Ground-state bootstrap of a loop of three Josephson junctions

Superconducting islands 1 and 2 and the ground, 0, are joined by the junctions 1–0, 1–2 (area 2, flux phase π) and 2–0. A junction of the default area, 1, has capacitance C and Josephson energy 10, in units of e²/2C. A further capacitance 2C joins 1–2. H = 4nᵀc⁻¹n + V, where c is the capacitance matrix in units of C, nⱼ = −i ∂/∂φⱼ counts Cooper pairs, with no cut-off, and
  V = −10 cos φ₁ − 10 cos φ₂ + 20 cos(φ₁ − φ₂).
Bound the ground energy E₀ on both sides.

Bounds, including derived ones, are rounded outwards (lower ones down, upper ones up). Gaps and growth factors come from the printed numbers.

Here c = [5, −4; −4, 5], so the charging energy is (20n₁² + 32n₁n₂ + 20n₂²)/9. The ground state is invariant under (φ₁, φ₂) → (−φ₁, −φ₂) and (φ₁, φ₂) → (φ₂, φ₁). For an angle θ, write i[H, θ] = 2κm with [θ, m] = i, and V′ = i[m, V]. The stationarity of m sin tθ is the recursion 2κt⟨m cos tθ m⟩ = ⟨V′ sin tθ⟩ − ½κt³⟨cos tθ⟩. For instance, at t = 1:
  θ = φ₁: κ = 20/9, m = n₁ + 0.8n₂, V′ = 10 sin φ₁ + 8 sin φ₂ − 4 sin(φ₁ − φ₂)
    ⟨m cos θ m⟩ = 1.125 − 0.25⟨cos φ₁⟩ − 0.45⟨cos φ₂⟩ − 1.125⟨cos 2φ₁⟩ − 0.9⟨cos(φ₁ + φ₂)⟩ + 0.9⟨cos(φ₁ − φ₂)⟩ + 0.45⟨cos(2φ₁ − φ₂)⟩
  θ = φ₁ − φ₂: κ = 8/9, m = 0.5n₁ − 0.5n₂, V′ = 5 sin φ₁ − 5 sin φ₂ − 20 sin(φ₁ − φ₂)
    ⟨m cos θ m⟩ = (−180 + 45⟨cos φ₁⟩ + 45⟨cos φ₂⟩ − 8⟨cos(φ₁ − φ₂)⟩ − 45⟨cos(2φ₁ − φ₂)⟩ − 45⟨cos(φ₁ − 2φ₂)⟩ + 180⟨cos(2φ₁ − 2φ₂)⟩)/32

For a real periodic F, H is the local energy ε = (H exp F)/exp F plus a positive form in the operators ∂ⱼ − ∂ⱼF. Take
  F = 1.3 cos φ₁ + 1.3 cos φ₂ − 3.1 cos(φ₁ − φ₂)
  ∂₁F = −1.3 sin φ₁ + 3.1 sin(φ₁ − φ₂)
  ∂₂F = −1.3 sin φ₂ − 3.1 sin(φ₁ − φ₂)
  ε = (−3612 − 2394 cos φ₁ − 2394 cos φ₂ + 845 cos 2φ₁ + 1352 cos(φ₁ + φ₂) + 6408 cos(φ₁ − φ₂) + 845 cos 2φ₂ − 806 cos(2φ₁ − φ₂) − 806 cos(φ₁ − 2φ₂) + 1922 cos(2φ₁ − 2φ₂))/450
A sum of squares proves ε ≥ −18.78, so E₀ ≥ −18.78.

At level L, an operator O combines products of up to L of V's exponentials, and of up to L − 1 with one nⱼ. Every state has ⟨O†O⟩ ≥ 0, and the ground state is stationary and has ⟨O†[H, O]⟩ ≥ 0 too. The least and greatest ⟨H⟩ that they allow bound E₀, by exactly checked semidefinite duals. The gap is from the lower bound to the best trial energy, relative to the zero-point energy, E₀ − min V ≈ 4.30.

L | operators | lower, from ⟨O†O⟩ alone | lower | upper | gap | seconds
1 | 9 | −19.14 | −18.72 | none | 0.12 | 0.1
2 | 33 | −18.235 | −18.1998 | −17.31 | 5.9×10⁻⁴ | 0.3
3 | 75 | −18.1991 | −18.197288 | −17.76 | 4.4×10⁻⁶ | 1

Trial states give E₀ ≤ −13.65 (a product state) and E₀ ≤ −18.197269 (all |nⱼ| ≤ 15). The bootstrap's upper bound can't pass about −17.82, the ground energy with n shifted by (0, 0.5), whose commutators are the same. With constraints left out at level 2:

restriction | lower | distance from the best trial energy grows by
no exponential multiplies an nⱼ | −18.247 | ×20
only multiples of one term's angle | −18.210 | ×5.0
⟨O†[H, O]⟩ ≥ 0 only at level 1, stationarity kept | −18.231 | ×13
no product of two exponentials | −18.262 | ×26
no new operator uses φ₁ − φ₂ | −18.224 | ×11

The constraints bound other means too. The last two columns are uncertified.

mean of | certified at level 2, with ⟨H⟩ ≤ the trial energy | an optimum of ⟨O†O⟩ ≥ 0 at level 1 | product state
cos φ₁ | [0.1276, 0.1339] | 0.20 | 0.25
cos(φ₁ − φ₂) | [−0.8658, −0.8622] | −0.84 | −0.64
n₁² | [1.514, 1.530] | 1.28 | 0.93
n₁n₂ | [−1.4277, −1.4223] | −1.17 | 0 within 10⁻⁴

O = −0.8 sin φ₁ + 0.8 sin φ₂ − sin(φ₁ − φ₂) has zero mean, ⟨O[H, O]⟩ ≤ 2.551 and ⟨O²⟩ ≥ 2.326, so E₁ − E₀ ≤ 1.097 (diagonalization gives 0.999). With a flux phase of 0 on junction 1–2 instead, level 2 and a trial state put E₀ in [−32.4111, −32.4098], lower by at least 14.2. With a flux phase of π/2 on junction 1–2 instead, level 2 and a trial state put E₀ in [−28.21184, −28.21115], lower by at least 10.0. The harmonic approximation min V + ½Σω, with min V ≈ −22.5 and ω ≈ 4.47, 5.77, gives −17.38, which is provably too high.